The lowest energy per electron in the attractive Hubbard model on the square lattice with diagonal bonds

Spin-½ electrons move on an infinite two-dimensional lattice. The bond vectors, in the lattice basis, are of two types:
  α (sides): (1,0), (0,1), with t = 1
  β (diagonals): (1,1), (1,−1), with t = −0.5
Each site has eight bonds.

  H = −Σ_bonds t T_ij + Σ_sites U d_i,

with T_ij = Σ_σ (c†_iσ c_jσ + h.c.), n_i = n_i↑ + n_i↓ and d_i = n_i↑ n_i↓. Here U = −8. What is the least x = x_c for which H + xN ≥ 0 at every electron number N? Then −x_c is the infimum of the energy per electron.

Bounds are rounded outwards (lower ones down, upper ones up), and Lanczos's values of Δ up; a tiny safety margin can shift even round values. Percentages come from the printed bounds.

A lower bound on x_c. A pair of energy Δ shows that x_c ≥ −Δ/2. The one-electron band is ε = −2 cos k₁ − 2 cos k₂ + cos(k₁ + k₂) + cos(k₁ − k₂). Apply c†_i↑ c†_i↓, summed over the cells R with phase exp(ik·R) at k = (0, 0), to the empty lattice. Lanczos's recursion from this state has the diagonal elements −8, 4.8, 8544/2045, ≈4.0777, ≈4.0434 and squared couplings 20, 16.36, ≈16.146, ≈16.080. Numbers marked ≈ are rounded from exact fractions, which the later steps use. Two vectors give Δ = −1.6 − √(40.96 + 20) ≤ −9.4076, and further ones −9.5233, −9.5350 and −9.5362.
A larger basis has every configuration, up to translation, that H reaches in a few steps from a pair within one site. With 121 of them, the lowest Δ is about −9.536 at k = (0, 0), −9.219 at (0, π/2), −8.944 at (0, π), −9.223 at (π/3, π/3), −8.723 at (2π/3, 2π/3), −8.723 at (π, π/2) and −8.507 at (π, π). At k = (0, 0) the proved bounds are:
steps | configurations | x_c is at least
1 | 9 | 4.7216
2 | 25 | 4.7641
3 | 49 | 4.7678
4 | 81 | 4.7681
6 | 169 | 4.7682
Going on to 625 configurations adds nothing at this precision.
One electron at k = (0, 0) has energy at most −2.0000, so x_c ≥ 2, which is no better.

An upper bound. Spread the terms of one cell of H + xN over equivalent places in a cluster operator h, or in several (I, II, …). The whole is then a positive sum of symmetric copies of these, so if the empty state is lowest in each, it is an exact ground state. The table has the least x for which this was proved, with each type of term's total shared equally and with the shares optimized. In equal sharing, each of several clusters counts once for every symmetric copy that it has per cell. Sites are named by position, so 10 is the site at (1,0).
row | sites | bonds | equal weights | optimized | excess over 4.7682 | seconds
(a) | 00 01; 01 10 | 1α; 1β | 10.247 | 8.325 | 75% | <0.1
(b) | 00 01 10 | 2α 1β | 6.001 | 6.001 | 26% | <0.1
(c) | 00 01 10 11 | 4α 2β | 5.292 | 5.292 | 11% | <0.1
(d) | 00 01 02 10 11 | 5α 3β | 5.466 | 5.223 | 9.5% | 0.2
(e) | 00 01 02 10 11 12 | 7α 4β | 5.303 | 5.107 | 7.1% | 0.3
(f) | 01 02 10 11 12 20 21 | 8α 6β | 5.342 | 5.041 | 5.7% | 1
(g) | 00 01 02 10 11 12 21 | 8α 6β | 5.353 | 5.044 | 5.8% | 1

Row (a), with sites numbered from 1 as listed, has bonds α 12 in I and β 12 in II. At x = 8.33, take
  h on I = −2 T_12 − 5.333(d_1 + d_2)/2 + 5.552(n_1 + n_2)/2.
  h on II = T_12 − 2.667(d_1 + d_2)/2 + 2.778(n_1 + n_2)/2.
With 1, 2, … electrons the lowest levels are all positive: about 0.78, 0.002, 3.66, 5.77 on I; 0.39, 0.003, 1.83, 2.89 on II. So x_c ≤ 8.33. The table's 8.325 has a separate certificate, not shown, with less rounded coefficients.

Row (b) has bonds α 12 13, β 23. At x = 6.01, take
  h = −2(T_12 + T_13)/2 + T_23 − 2.667 d_1 − 5.333(d_2 + d_3)/2 + 2.003 n_1 + 4.007(n_2 + n_3)/2.
The levels are all positive: about 1.00, 0.007, 0.92, 0.17, 2.68, 4.02. So x_c ≤ 6.01. The table's 6.001 has a separate certificate.

Row (d) has bonds α 12 14 23 25 45, β 15 24 35. At x = 5.23, take
  h = −0.486 T_12 − 0.366 T_14 − 0.148 T_23 − 0.59 T_25 − 0.41 T_45 + 0.41 T_15 + 0.486 T_24 + 0.104 T_35 − 1.157 d_1 − 3.612 d_2 + 0.039 d_3 − 1.157 d_4 − 2.113 d_5 + 0.842 n_1 + 2.156 n_2 + 0.02 n_3 + 0.842 n_4 + 1.37 n_5.
The levels are all positive: about 0.001, 0.003, 0.02, 0.05, 0.09, 0.14, 0.25, 0.32, 1.72, 2.46. So x_c ≤ 5.23. The table's 5.223 has a separate certificate.

Row (e) has bonds α 12 14 23 25 36 45 56, β 15 24 26 35. At x = 5.11, take
  h = −1.077(T_12 + T_23 + T_45 + T_56)/4 − 0.331(T_14 + T_36)/2 − 0.592 T_25 + (T_15 + T_24 + T_26 + T_35)/4 − 1.83(d_1 + d_3 + d_4 + d_6)/4 − 6.17(d_2 + d_5)/2 + 1.411(n_1 + n_3 + n_4 + n_6)/4 + 3.699(n_2 + n_5)/2.
The levels are all positive: about 0.19, 0.001, 0.18, 0.03, 0.21, 0.08, 0.32, 0.20, 0.48, 0.58, 1.70, 2.22. So x_c ≤ 5.11. The table's 5.107 has a separate certificate.

Row (f) is best, and equal weights reach only 5.292. Result: 4.7682 ≤ x_c ≤ 5.041. So no larger complex can lie more than 0.2728 per electron below the best of the trial states. The upper bound comes from row (f), by a separate certificate that is not shown.